Coupled CH₃ tops in (E)-dimethyldiazene

In (E)-dimethyldiazene (SMILES C/N=N/C), top 1 is a CH₃ on N and top 2 a CH₃ on N. Let φᵢ be top i's angle from the potential's minimum, right-handed about the bond that points out to it. With pᵢ = −i∂/∂φᵢ, yᵢ = 1 − cos 3φᵢ and sᵢ = sin 3φᵢ, the model on the torus is, in cm⁻¹,

H = 7.6p₁² + 7.6p₂² − 4.86p₁p₂ + 271y₁ + 271y₂ + 7y₁y₂ − 9s₁s₂.

The potential was fitted to MP2/def2-TZVP energies of relaxed structures (rms error 10 cm⁻¹), and the kinetic terms come from the moments of inertia; the rounded numbers define H. Each pᵢ is conserved modulo 3. Let E(σ₁,σ₂) be the lowest level with pᵢ ≡ σᵢ, and bound E(0,0), E(1,0), E(1,1) and E(1,−1) well enough to order them. All claims are about this model, not about experiment.

Bounds, including derived ones and the separated tops' levels, are rounded outwards (lower ones down, upper ones up), unless marked ≈. The percentage comes from the printed numbers.

First separate the tops, using −4.86p₁p₂ ≥ −2.43(p₁² + p₂²), 7y₁y₂ ≥ 0 and −9s₁s₂ ≥ −4.5(s₁² + s₂²). Then H ≥ h₁ + h₂, with h₁ = 5.17p₁² + 271y₁ − 4.5s₁² and h₂ the same for top 2. Plane waves with a bounded tail give their two lowest levels from below: h₁ has 75.316 and 219.876 for σ = 0, and 75.318 and 219.808 for σ = ±1. The sum of the two tops' lowest levels bounds a sector's lowest level. The smaller sum with one top excited, β, bounds its next level.

sector | separable bound | β
(0,0) | 150.632 | 295.192
(1,0) | 150.634 | 295.124
(1,1) | 150.636 | 295.126
(1,−1) | 150.636 | 295.126

Against the upper bound E(0,0) ≤ 181.829661 found below, this is 31.2 too low (17% of E(0,0), in 300 ms), whereas the product state closest to the last Ritz vector below gives E(0,0) ≤ 183.9, 2.1 higher. Switching on one coupling at a time (uncertified), −4.86p₁p₂ moves the level by −2.3 and leaves a slack of 28; 7y₁y₂ moves the level by 0.22 and leaves a slack of 0.22; −9s₁s₂ moves the level by −0.016 and leaves a slack of 2.4.

In waves with pᵢ = σᵢ + 3kᵢ, the diagonal is the kinetic energy plus 549, and the elements for a step in (p₁, p₂) are −139 for ±(3, 0), −139 for ±(0, 3), 4 for ±(3, 3) and −0.5 for ±(3, −3). Keep |kᵢ| ≤ M. The Ritz vector's mean and variance, evaluated exactly, go into Temple's inequality with β. In the table it first beats the separable bound at M = 2, where it is 184.11 − 1610.6/(295.192 − 184.11) ≈ 169.6 for E(0,0). Differences between sectors are taken before the levels' bounds are rounded.

M | E(0,0) | E(1,0) − E(0,0) | E(1,1) − E(1,−1) | time
1 | [11, 222] | [−223, 214] | [−240, 251] | –
2 | [169, 185] | [−17, 16] | [−20, 20] | 10 ms
3 | [181.36, 181.88] | [−0.7, 0.6] | [−1.0, 1.0] | 20 ms
4 | [181.8233, 181.8301] | [0.000, 0.019] | [−0.017, 0.017] | 40 ms
5 | [181.829622, 181.829663] | [0.01119, 0.01132] | [−0.00015, 0.00010] | 50 ms
6 | [181.829660, 181.829661] | [0.011270, 0.011271] | [−2.383×10⁻⁵, −2.293×10⁻⁵] | 70 ms
7 | [181.829660, 181.829661] | [0.011270, 0.011271] | [−2.3378×10⁻⁵, −2.3375×10⁻⁵] | 100 ms

The sign of E(1,0) − E(0,0) is fixed at M = 5 and the sign of E(1,1) − E(1,−1) is fixed at M = 6. The last row's bounds also put E(1,1) − E(1,0) in [0.011229, 0.011230], so the order in (E)-dimethyldiazene is E(0,0) < E(1,0) < E(1,1) < E(1,−1). The splitting E(1,0) − E(0,0) is 337.86 to 337.90 MHz. For independent tops the splittings would add; here the mean of E(1,±1) departs from that by an amount in [−2.95×10⁻⁵, −2.94×10⁻⁵]. Alone, and uncertified, −4.86p₁p₂ would make E(1,1) − E(1,−1) equal to −2.7×10⁻⁵, and −9s₁s₂ to 8.6×10⁻¹¹.

Gaps and ratios use the printed bounds unless stated. Intermediate decimals and uncertified values are each rounded from full precision. The conclusions use the row M = 7.